Size consistency of a 2-RDM bound: one C–C σ and one π bond of the molecule C#COCN with its C1–C2 bond stretched to 1.90 Å, far from 3 electrons in 3 orbitals of the radical CC[C]=O with its C1–C2 bond stretched to 2.20 Å

A. The molecule C₃H₅NO (SMILES C#COCN, with its heavy atoms numbered from the left), with its C1–C2 bond stretched from 1.20 to 1.90 Å. We keep 4 electrons in 4 atom-centred combinations of RHF/6-31G orbitals, and freeze the other 34. They are 1 = sp(C1→C2), 2 = sp(C2→C1), 3 = p(C1), 4 = p(C2).

B. The radical C₃H₅O (SMILES CC[C]=O, with its heavy atoms numbered from the left), with its C1–C2 bond stretched from 1.53 to 2.20 Å. Bond lengths in Å: C3–O 1.19. We keep 3 electrons in 3 localized ROHF/6-31G* orbitals of the doublet, and freeze the other 28. Filled in the mean field: 5 = σ(C1–C2). Half filled: 6 = π*(C3–O). Empty: 7 = σ*(C1–C2).

H = Σ h_pq E_pq + ½ Σ (pq|rs)(E_pq E_rs − δ_qr E_ps), where E_pq = a_p†a_q + b_p†b_q, and a and b annihilate up and down electrons. Our bounds are for this finite model, defined by these rounded integrals, with h_pq = h_qp, (pq|rs) = (qp|rs) = (rs|pq) and all others zero. All energies are in millihartree.
h11 = −1549, h22 = −1998, h33 = −1234, h44 = −1662, h55 = −1206, h66 = −840, h77 = −828, h12 = −240, h13 = 4, h14 = −1, h24 = −5, h34 = −49, h56 = 27, h57 = 75, h67 = −48
(11|11) = 742, (11|22) = 409, (11|33) = 567, (11|44) = 319, (22|22) = 721, (22|33) = 312, (22|44) = 574, (33|33) = 585, (33|44) = 260, (44|44) = 584, (55|55) = 493, (55|66) = 258, (55|77) = 474, (66|66) = 489, (66|77) = 263, (77|77) = 500
(12|12) = 8, (13|13) = 58, (14|14) = 2, (23|23) = 2, (24|24) = 94, (34|34) = 3, (56|56) = 27, (57|57) = 142, (67|67) = 33
(11|12) = −21, (11|13) = 2, (11|24) = 2, (11|34) = −10, (22|12) = −9, (22|34) = −7, (33|12) = −19, (33|13) = 1, (33|23) = −1, (33|24) = 1, (33|34) = −14, (44|12) = −8, (44|13) = 1, (44|23) = 1, (44|24) = 3, (44|34) = −10, (55|56) = 27, (55|57) = −34, (55|67) = 41, (66|56) = −54, (66|57) = −30, (66|67) = −62, (77|56) = 31, (77|57) = −13, (77|67) = 43
(12|34) = 4, (13|14) = 3, (13|24) = 15, (14|23) = 1, (14|24) = 5, (23|24) = 1, (56|57) = 33, (56|67) = 23, (57|67) = 30

A and B are so far apart that they don't interact, but we treat them as one system, with one electron added, so N = 8. Does the error of a lower bound add over the two, and how cheaply can we bound the energy E of the lowest singlet to within 1, using no density matrix that covers a whole molecule? The variational 2-RDM (two-electron reduced density matrix) lower bound, or bootstrap, is a semidefinite program. Its unknowns are the one- and two-body moments (expectation values), and it minimizes ⟨H⟩ under conditions that the true state meets. The moments that it finds, the minimizer, need not be those of any state. They can be taken real, and averaged over spin rotations, the changes of orbitals' signs that leave H unchanged and a common phase of A's orbitals. We start with the sum rules ⟨N⟩ = 8, ⟨E_pq N⟩ = 8⟨E_pq⟩ and ⟨S²⟩ = 0, and with ⟨O†O⟩ ≥ 0 for every O that removes two electrons (the P condition), adds two (Q) or moves one (G). At each step we try further conditions, going on to larger ones, up to a limit, if none gains much. We shortlist them by their results, and from that list keep the cheapest that meets the target, or else the cheapest that gains at least half as much as the best.

For orbital 1, say, α1 = a1†a1, β1 = b1†b1, α1′ = 1 − α1, n1 = E11, m1 = 2 − n1, q1 = n1 − 1, S1 is its spin, and z1, s1 and d1 project on zero, single and double occupation. A configuration lists the number of electrons in each orbital. The upper bound comes from a trial state, here the lowest singlet eigenvector, at −6917.88. Its main configurations, with their weights rounded down, are 1111220 23.9%, 0211220 22.3%, 1102220 20.9%, 0202220 7.2%, 2002220 5.1%, 1111211 3.8%. Numbers are computed in floating point unless they are called proved. Proved bounds are rounded outwards. Unproved energies and gains can be off by 1 in their last digit, as we round them so that they add up. Working uses the printed numbers, an expectation value given without working uses the unrounded moments, and a 0 may be a small number rounded.

The best way to share the electrons is A with 4 electrons and spin 0, at −4722.35, and B with 4 electrons and spin 0, at −2195.53. On each alone, P, Q and G leave gaps of 2.76 and 0.00, which add up to 2.76. H has no terms that link A and B, so equally good minimizers can differ in the moments that do, and a difference or violation there may cost no energy.

Step 1. P, Q and G give −6962.09, which leaves a gap of 44.21. We show a few of the moments, rounded, in units of 10⁻³. We mostly pick ones that differ a lot from the trial state's, or that a test below depends on.
moment | meaning | trial state | minimizer
m6 | holes in π*(C3–O) of B | 148 | 531
q4 | excess electrons in p(C2) of A | 377 | 506
m5m6 | holes in σ(C1–C2) of B times holes in π*(C3–O) of B | 2 | 56
m5n7 | holes in σ(C1–C2) of B times electrons in σ*(C1–C2) of B | 76 | 166
m6n7 | holes in π*(C3–O) of B times electrons in σ*(C1–C2) of B | 160 | 327
S3·S6 | spin correlation of p(C1) of A and π*(C3–O) of B | 0 | −231
E75² | a pair from σ(C1–C2) of B to σ*(C1–C2) of B | −240 | −324
Against the trial state, the minimizer changes the terms of H that move no electrons by −64.5. Among the others, it saves most on moving a pair from σ(C1–C2) of B to σ*(C1–C2) of B (−12.0), then an electron from σ(C1–C2) of B to σ*(C1–C2) of B (−3.8).

From the trial state to the minimizer, A's mean number of electrons goes 4.0000 → 4.3757, its variance 0.0000 → 0.0368 and its squared spin 0.0000 → 0.2867. A's energy changes by +22.60, and B's by −66.81.

At each step we separately build a bound on each molecule's own energy, and may reserve a numbered test for one of them, even if other kinds of test promise more. To find the other numbered tests, we scan thousands of simple inequalities at the minimizer, and pick a few that it breaks, favouring short ones with a large estimated gain.

(1) X = β5′ + α6′ + β6′ − α7 − β7 takes integer values, so X(X − 1) ≥ 0.
⟨½X(X − 1)⟩ = ⟨α7 + β7 + β5′α6′ + β5′β6′ − β5′α7 − β5′β7 + α6′β6′ − α6′α7 − β6′α7 − α6′β7 − β6′β7 + α7β7⟩ = 123 + 123 + 17 + 10 − 42 − 41 + 11 − 116 − 48 − 48 − 116 + 48 = −79, which is impossible. The trial state gives 19.8.

(2) An orbital that is empty or doubly occupied acts as a spin ½ (Anderson's pseudospin), which adding a pair flips. W = ¼[(n5 − 1)(n6 − 1) + (E56² + E65²)] is a product of the pseudospins of σ(C1–C2) of B and π*(C3–O) of B. It is ¼ or −¾ if neither is singly occupied, and otherwise 0. So W ≤ ¼(1 − s6).
⟨¼(1 − s6) − W⟩ = ⟨¼ m5 + ½ z6 − ¼ m5m6 − ½ E65²⟩ = ¼(90) + ½(11) − ¼(56) − ½(39) = −5.5, which is impossible. The trial state gives 2.6. Mixing in 5.5/8.1 ≈ 68% of the trial state would repair it, so alone it can close at most that much of the gap.

(3) Let F be the part of H on molecule A.
Diagonalizing it for each number of electrons and spin that can occur there, and rounding down to eighths, shows that F is at least: (0, 0) 0, (1, ½) −2102.25, (2, 0) −3613.875, (2, 1) −3339.25, (3, ½) −4392.5, (3, 3/2) −4022, (4, 0) −4722.375, (4, 1) −4618, (4, 2) −4169, (5, ½) −4562.875, (5, 3/2) −4294.875, (6, 0) −3931.875, (6, 1) −3819, (7, ½) −2701.375, (8, 0) −824.
With X = n1 + n2 + n3 + n4 − 4, it follows that F ≥ L = −4722.875 + 160 X. This is a subsystem constraint.
As plain numbers, the minimizer has ⟨F⟩ = −4699.75 and ⟨X⟩ = 0.3757, so ⟨F − L⟩ = −4699.75 + 4722.875 − 160(0.3757) ≈ −36.99, which is impossible. The trial state gives 0.53.

Erdahl's T1 condition is ⟨O†O + OO†⟩ ≥ 0 for any sum O of products of three annihilators. The three-body terms cancel. T2 is like T1, but for products of a creator followed by two annihilators. T2′ extends T2 by letting each of its two squares add its own single annihilators, on any of the same orbitals, to O. Braces limit O to some orbitals. Three sets in braces give the orbitals for each of O's three factors. Doublet or quartet limits O to that spin. We can ask that a few orbitals have a positive reduced density matrix, with only the electron numbers and spins that the other orbitals can complete. Its higher moments are new unknowns, shared with any other condition on those orbitals.
A condition's cost is its number of Lagrange multipliers: one for an equation or inequality, and r(r + 1)/2 for each spin block with r rows, which makes 3724 for P, Q and G. Its least eigenvalue is that of its matrix at the current minimizer, in the moments' units, with a row for each distinct product of operators. Its gain is the rise in the bound when we add it and solve again. A density matrix has a row for each allowed state. Higher moments are chosen to make the least eigenvalue as large as possible, even where kept conditions share them.
We usually include T1 or T2 on one whole molecule, drawn at random. To search for good orbitals for another condition, we estimate the gains of many choices, solve with up to three of the most promising, and list the best. Other candidates may just take the orbitals of a numbered test. In all we solve with 11 conditions, and list 10.
condition | cost | least eigenvalue | gain
(3) alone | 1 | – | 33.66
(2) alone | 1 | – | 0.50
density matrix of {5,6} | 15 | −3.2 | 1.29
T1 on {5,7}{6,7}{6,7} | 22 | −46 | 24.43
(1) for every choice of orbitals | 105 | – | 16.63
doublet T2 on {3,4}†{6,7}{5,6,7} | 136 | −52 | 2.09
T2′ on {6,7}†{1}{2,4} | 181 | −20 | 1.98
quartet T2 on {3,4,6,7}†{1,6,7}{2,6,7} | 300 | −45 | 5.25
density matrices of {1,2,3}, {1,2,4} and {1,2,6} | 315 | −1.1 | 5.18
T2 on {5,6,7} | 423 | −16 | 2.09
We keep (3) alone, and the gap falls to 10.55.

Step 2. The unit is now 10⁻⁴.
moment | meaning | trial state | minimizer
m6 | holes in π*(C3–O) of B | 1480 | 3928
m5n7 | holes in σ(C1–C2) of B times electrons in σ*(C1–C2) of B | 760 | 1408
m6n7 | holes in π*(C3–O) of B times electrons in σ*(C1–C2) of B | 1604 | 2821
S3·S6 | spin correlation of p(C1) of A and π*(C3–O) of B | 0 | −1060
E75² | a pair from σ(C1–C2) of B to σ*(C1–C2) of B | −2396 | −2865

A's mean number of electrons goes 4.0000 → 4.2398, its variance 0.0000 → 0.0424 and its squared spin 0.0000 → 0.1580. A's energy changes by +37.84, and B's by −48.39.

(4) X = m5 + m6 − n7, or 4 less the electrons in molecule B, takes integer values, so X² ≥ X.
⟨X⟩ = ⟨m5 + m6 − n7⟩ = 758 + 3928 − 2288 = 2398
⟨X²⟩ = ⟨m5 + m6 + n7 + 2 z5 + 2 z6 + 2 d7 + 2 m5m6 − 2 m5n7 − 2 m6n7⟩ = 758 + 3928 + 2288 + 2(267) + 2(95) + 2(360) + 2(519) − 2(1408) − 2(2821) = 998
⟨½X(X − 1)⟩ = ½(998) − ½(2398) = −700, which is impossible. The trial state gives 0.

(5) X = α5′ + α6′ − α7 takes integer values, so X(X − 1) ≥ 0.
⟨½X(X − 1)⟩ = ⟨α7 + α5′α6′ − α5′α7 − α6′α7⟩ = 1144 + 89 − 352 − 1093 = −212, which is impossible. The trial state gives 0.

The Brillouin conditions are ⟨[H, E_pq]⟩ = 0, which holds in any eigenstate.
We solve with 16 conditions, and list 12.
condition | cost | least eigenvalue | gain
(4) alone | 1 | – | 8.73
(5) alone | 1 | – | 4.45
Brillouin conditions | 21 | – | 0.00
T1 on {5,7}{6,7}{6,7} | 22 | −319 | 9.53
T2 on {7}†{5,6}{6,7} | 34 | −67 | 0.37
(5) for every choice of orbitals | 35 | – | 4.45
(4) for every choice of orbitals | 35 | – | 8.73
T1 on {5,6,7} | 37 | −368 | 10.02
quartet T2 on {3,6,7}†{3,6,7}{5,6,7} | 171 | −92 | 1.06
T2′ on {5,6,7}†{7}{5,6,7} | 252 | −103 | 4.78
density matrices of {1,6,7}, {2,6,7} and {3,6,7} | 315 | −12 | 1.81
T2 on {1,2,3,4} | 2380 | −5.4 | 0.00
We keep T1 on {5,6,7}, and the gap falls to 0.53.

In place of our additions, the density matrices of {1,2,3,4} and {5,6,7} would treat each molecule exactly, cost 1007 and leave 0.00. Since H conserves A's number of electrons, we could also fix it with further sum rules, and take the least of the bounds for all possible numbers. For those nearest the trial state's, P, Q and G alone then give −6065.49 for 3, −6921.03 for 4 and −6869.02 for 5.

Our two additions cost 38, and meet the target. Leaving out each addition in turn would lose 17.44 and 10.02. For comparison, P, Q and G would leave 6.55 with all of T1 at a cost of 6958, or 16.18 with all of T2′ at a cost of 74781.

For the conditions that we kept, the Lagrange multipliers write H as a constant plus terms with nonnegative expectation values (a sum-of-squares certificate, too long to print). Rounding them and the trial state, checking in exact arithmetic and rounding the result outwards proves −6918.41 ≤ E ≤ −6917.88.
Evaluating the certificate in the trial state shows where the remaining gap is, rounded so as to add up: 0.53 in (3). The other conditions have under 0.01 each.